³⁷Ar in the d5/2–s1/2–d3/2 shell model with a Gaussian force, spin 5/2

³⁷Ar is modelled as ten protons and eleven neutrons outside an inert ¹⁶O core, in the finite basis of the orbits 0d5/2, 1s1/2 and 0d3/2 at ε = 0, 0.9 and 5.1 MeV. They interact only through the force v exp(−r₁₂²/(0.8 b)²), for oscillator orbitals of length b, with v = −40, −40, 8 and 8 MeV in triplet-even, singlet-even, triplet-odd and singlet-odd states. Bound E, the lowest of the 32 levels with spin I = 5/2.

After allowing for any numerical error, bounds are rounded outwards (lower ones down, upper ones up). Gaps come from the printed numbers.

Diagonal elements of the interaction V, in MeV:
d5/2–d5/2, J = 0…5: −2.22, −1.17, −0.57, −0.91, −0.28, −1.87
d5/2–s1/2, J = 2, 3: −0.59, −1.74 (T = 0) and −0.97, 0.17 (T = 1)
d5/2–d3/2, J = 1…4: −2.88, −1.48, −0.77, −1.87 (T = 0) and 0.29, −0.18, 0.12, −1.47 (T = 1)
s1/2–s1/2, J = 0, 1: −2.06, −2.06
s1/2–d3/2, J = 1, 2: −1.74, −0.97 (T = 0) and 0.17, −0.59 (T = 1)
d3/2–d3/2, J = 0…3: −1.38, −1.04, −0.32, −1.54
Between J = 0 pairs in d5/2, s1/2, d3/2, V ≈ [−2.22, −0.76, −2.05; −0.76, −2.06, −0.62; −2.05, −0.62, −1.38].

Average over all determinants of protons (d5/2)⁶ (s1/2)² (d3/2)², neutrons (d5/2)⁶ (s1/2)² (d3/2)³. Pair counts times means of the unrounded V, isospin 0 then 1, are 21·(−1.4482) + 45·(−0.5039) for d5/2–d5/2, 12·(−1.2587) + 36·(−0.3047) for d5/2–s1/2, 15·(−1.5933) + 45·(−0.5161) for d5/2–d3/2, 3·(−2.0580) + 3·(−2.0580) for s1/2–s1/2, 5·(−1.2587) + 15·(−0.3047) for s1/2–d3/2 and 3.75·(−1.3901) + 6.25·(−0.4958) for d3/2–d3/2. With Σε = 29.1, this centroid, taken without regard to spin, is −128.71.

H is the sum over 210 pairs of V + (ε₁ + ε₂)/20, whose lowest eigenvalues, with their (J, T), are at least −4.143 (0, 1), −4.136 (1, 0), −2.511 (3, 0) and −2.416 (2, 1). So E ≥ 210·(−4.143) ≥ −870.03. By Sasaki's bound one pair state holds at most (21 − 1)/2 = 10 pairs, so filling the multiplets gives E ≥ 30·(−4.143) + 30·(−4.136) + 70·(−2.511) + 80·(−2.416) ≥ −617.42.

Minimizing ⟨H⟩ over two-body density matrices that obey necessary conditions gives a lower bound. Coupled to good angular momentum, the matrix has 63 entries, with ⟨I²⟩ = 35/4 (which fixes the spin only on average) and ⟨T²⟩ ≥ 3/4. D, Q and G require ⟨O†O⟩ ≥ 0 for O = aa, a†a† and a†a, and T1 and T2 require ⟨O†O + OO†⟩ ≥ 0 for a†a†a† and a†a†a, in blocks labelled by the rank and isospin of O. Where a row's optimum clearly violates a block not yet imposed, one is named.
conditions | blocks, largest size | E ≥ | gap | violated eigenvalue | time
D | 10, 5 | −644.72 | 11937% | G(1, 0): −31 | 40 ms
DQ | 20, 5 | −131.65 | 60% | G(1, 0): −0.017 | 50 ms
DG | 22, 8 | −134.76 | 132% | Q(1, 0): −0.15 | 80 ms
DQG | 32, 8 | −131.31 | 53% | T2(3/2, 1/2): −0.14 | 0.1 s
+T1 | 45, 22 | −131.30 | 52% | T2(3/2, 1/2): −0.13 | 0.2 s
+T2 | 60, 66 | −130.87 | 42% | – | 0.9 s
From above, diagonalization (79 states, 0.1 s) gives −129.04. So −130.87 ≤ E ≤ −129.04 MeV, with the lower bound from the +T2 row, whose own certificate isn't printed. Gaps to that upper bound are shares of 4.32 MeV, the depth of V's lowest eigenvalue.

In the trial state, the DQG certificate's squares make up its gap of 2.27 MeV (Q 56%, G 44%). Of its 12 G blocks, these matter most. Listed, from unrounded values, are the lowest eigenvalue at the DQ optimum, the MeV lost if the block is dropped, its squares' value in the trial state, and the main transitions in its leading square.
block | eigenvalue | loss | value | transitions
(1, 0) | −0.02 | 0.053 | 0.22 | 46% d5/2→d5/2, 44% d3/2→d5/2, 8% s1/2→s1/2
(2, 0) | −0.01 | 0.046 | 0.37 | 58% d3/2→d5/2, 35% d3/2→s1/2
(1, 1) | −0.01 | 0.032 | 0.41 | 80% d3/2→d5/2, 18% d3/2→d3/2

The orbits' occupations (uncertified), and the number of pairs in the fullest J = 0 isotriplet:
optimum | d5/2 | s1/2 | d3/2 | pairs
DQ | 11.75 | 3.93 | 5.32 | 3.31
DQG | 11.76 | 3.96 | 5.28 | 3.19
+T1 | 11.73 | 3.95 | 5.32 | 3.21
+T2 | 11.71 | 3.95 | 5.34 | 3.07
diagonalization | 11.83 | 3.98 | 5.19 | 2.97

With ⟨H⟩ ≤ −129.04 added, the last rung proves that the lowest state has, on average, 10.94 to 12.00 nucleons in d5/2, 3.26 to 4.00 in s1/2 and 4.99 to 6.22 in d3/2.